Superlattice of three kinds of layer, with ε₁, ε₂, ε₃, ε₄, ε₅ and ε₆

An infinite stack has layers of kinds A, B and C. A bracket is 1 if the layers that end at i match it, forwards or backwards, and 0 otherwise, where a dot matches any layer. The energy is the sum over i of w = ε₁[C] + ε₂[AB] + ε₃[AC] + ε₄[BC] + ε₅[B.B] + ε₆[BAC]. Bound the least energy per layer, E₀, over all sequences, for (ε₁, ε₂, ε₃, ε₄, ε₅, ε₆) = (−2, −1, −1, 2, 2, −2), (−1, −2, −1, −3, 1, 2) and (4, −6, 3, −5, 2, 2).

A sequence is a walk v → v′ on 9 states, the last two symbols, and w(x) is the cost of appending x. For any function u, u(v′) − u(v) telescopes, so E₀ ≥ min [w + u(v′) − u(v)] over all steps. Any cycle's mean cost is an upper bound, and the best u reaches the minimum mean cycle.

For (−2, −1, −1, 2, 2, −2), no step is cheaper than appending C to BA, so E₀ ≥ −2 − 1 − 2 = −5. Howard's policy iteration chooses one step p from each state, at first the cheapest. It keeps the best cycle, reroutes the states that miss it, and solves u(v) = w − (cycle mean) + u(v′) along p. The next round takes the steps of least w + u(v′). The table gives each round's p, after rerouting, and its u.

v | w(A) | w(B) | w(C) | p₁ | u₁ | p₂ | u₂
AA | 0 | −1 | −3 | C | −1 | C | 1/2
AB | −1 | 0 | 0 | A | −2 | A | 0
AC | −1 | 2 | −2 | C | 0 | A | 1
BA | 0 | 1 | −5 | C | −3 | C | −3/2
BB | −1 | 2 | 0 | A | −2 | A | 0
BC | −1 | 4 | −2 | C | 0 | A | 1
CA | 0 | −3 | −3 | B | −3 | B | −1/2
CB | −1 | 0 | 0 | A | −2 | A | 0
CC | −1 | 2 | −2 | C | 0 | A | 1

Gaps are relative to the full range of the energy per layer, from the minimum to the maximum mean cycle, 9/2.
Round 1: repeating (C) gives E₀ ≤ −2. A worst step, AC → CA, gives E₀ ≥ −1 − 3 = −4, a gap of 44%.
Round 2: repeating (ACAB) gives E₀ ≤ −5/2. Take u = u₂. Then no excess Δ = w + u(v′) − u(v) + 5/2 is negative:

v | u | Δ(A) | Δ(B) | Δ(C)
AA | 1/2 | 5/2 | 1 | 0
AB | 0 | 0 | 5/2 | 7/2
AC | 1 | 0 | 7/2 | 1/2
BA | −3/2 | 9/2 | 5 | 0
BB | 0 | 0 | 9/2 | 7/2
BC | 1 | 0 | 11/2 | 1/2
CA | −1/2 | 7/2 | 0 | 1
CB | 0 | 0 | 5/2 | 7/2
CC | 1 | 0 | 7/2 | 1/2

Δ vanishes along AC → CA → AB → BA → AC, which repeats (ABAC), so E₀ = (ε₁ + 2ε₂ + 2ε₃ + 2ε₆)/4 = −5/2. No other cycle ties. A cheapest fault, …(ABAC) CABAC (ABAC)…, pays 1/2 on AC → CC. Now vary ε₄ alone. As E₀ is concave, certificates at the crossings and limits (not shown) prove the whole table.

a ground state | E₀ | range
(BC) | ε₄ | ε₄ ≤ −4
(BCC) | (2ε₄ − 4)/3 | −4 ≤ ε₄ ≤ −2
(ABC) | (ε₄ − 6)/3 | −2 ≤ ε₄ ≤ −3/2
(ABAC) | −5/2 | ε₄ ≥ −3/2

For (−1, −2, −1, −3, 1, 2), no step is cheaper than appending C to AB, so E₀ ≥ −1 − 3 = −4.

v | w(A) | w(B) | w(C) | p₁ | u₁
AA | 0 | −2 | −2 | B | 0
AB | −2 | 0 | −4 | C | −1
AC | −1 | −3 | −1 | B | −1
BA | 0 | −1 | 0 | B | 1
BB | −2 | 1 | −4 | C | −1
BC | −1 | −2 | −1 | B | 0
CA | 0 | 0 | −2 | C | 0
CB | −2 | 0 | −4 | C | −1
CC | −1 | −3 | −1 | B | −1

Round 1: repeating (BC) gives E₀ ≤ −3. Take u = u₁. Then no excess Δ = w + u(v′) − u(v) + 3 is negative:

v | u | Δ(A) | Δ(B) | Δ(C)
AA | 0 | 3 | 0 | 0
AB | −1 | 3 | 3 | 0
AC | −1 | 3 | 0 | 2
BA | 1 | 2 | 0 | 1
BB | −1 | 3 | 4 | 0
BC | 0 | 2 | 0 | 1
CA | 0 | 3 | 2 | 0
CB | −1 | 3 | 3 | 0
CC | −1 | 3 | 0 | 2

Δ vanishes along BC → CB → BC, which repeats (BC), so E₀ = (ε₁ + 2ε₄ + ε₅)/2 = −3. No other cycle ties. A cheapest fault, …(BC) CBC (BC)…, pays 1 on BC → CC. Now vary ε₃ alone.

a ground state | E₀ | range
(AC) | (2ε₃ − 1)/2 | ε₃ ≤ −3
(ACBC) | (ε₃ − 4)/2 | −3 ≤ ε₃ ≤ −2
(BC) | −3 | ε₃ ≥ −2

For (4, −6, 3, −5, 2, 2), no step is cheaper than appending B to AA, so E₀ ≥ −6.

v | w(A) | w(B) | w(C) | p₁ | u₁
AA | 0 | −6 | 7 | B | −1
AB | −6 | 0 | −1 | A | 0
AC | 3 | −5 | 4 | B | 0
BA | 0 | −4 | 9 | B | 1
BB | −6 | 2 | −1 | A | 0
BC | 3 | −3 | 4 | B | 2
CA | 0 | −4 | 7 | B | 1
CB | −6 | 0 | −1 | A | 0
CC | 3 | −5 | 4 | B | 0

Round 1: repeating (AB) gives E₀ ≤ −5. Take u = u₁. Then no excess Δ = w + u(v′) − u(v) + 5 is negative:

v | u | Δ(A) | Δ(B) | Δ(C)
AA | −1 | 5 | 0 | 13
AB | 0 | 0 | 5 | 6
AC | 0 | 9 | 0 | 9
BA | 1 | 3 | 0 | 13
BB | 0 | 0 | 7 | 6
BC | 2 | 7 | 0 | 7
CA | 1 | 3 | 0 | 11
CB | 0 | 0 | 5 | 6
CC | 0 | 9 | 0 | 9

Δ vanishes along AB → BA → AB, which repeats (AB), so E₀ = (2ε₂ + ε₅)/2 = −5. No other cycle ties. A cheapest fault, …(AB) AAB (AB)…, pays 3 on BA → AA. Now vary ε₅ alone.

a ground state | E₀ | range
(B) | ε₅ | ε₅ ≤ −12
(AB) | (ε₅ − 12)/2 | −12 ≤ ε₅ ≤ 4
(AAB) | −4 | ε₅ ≥ 4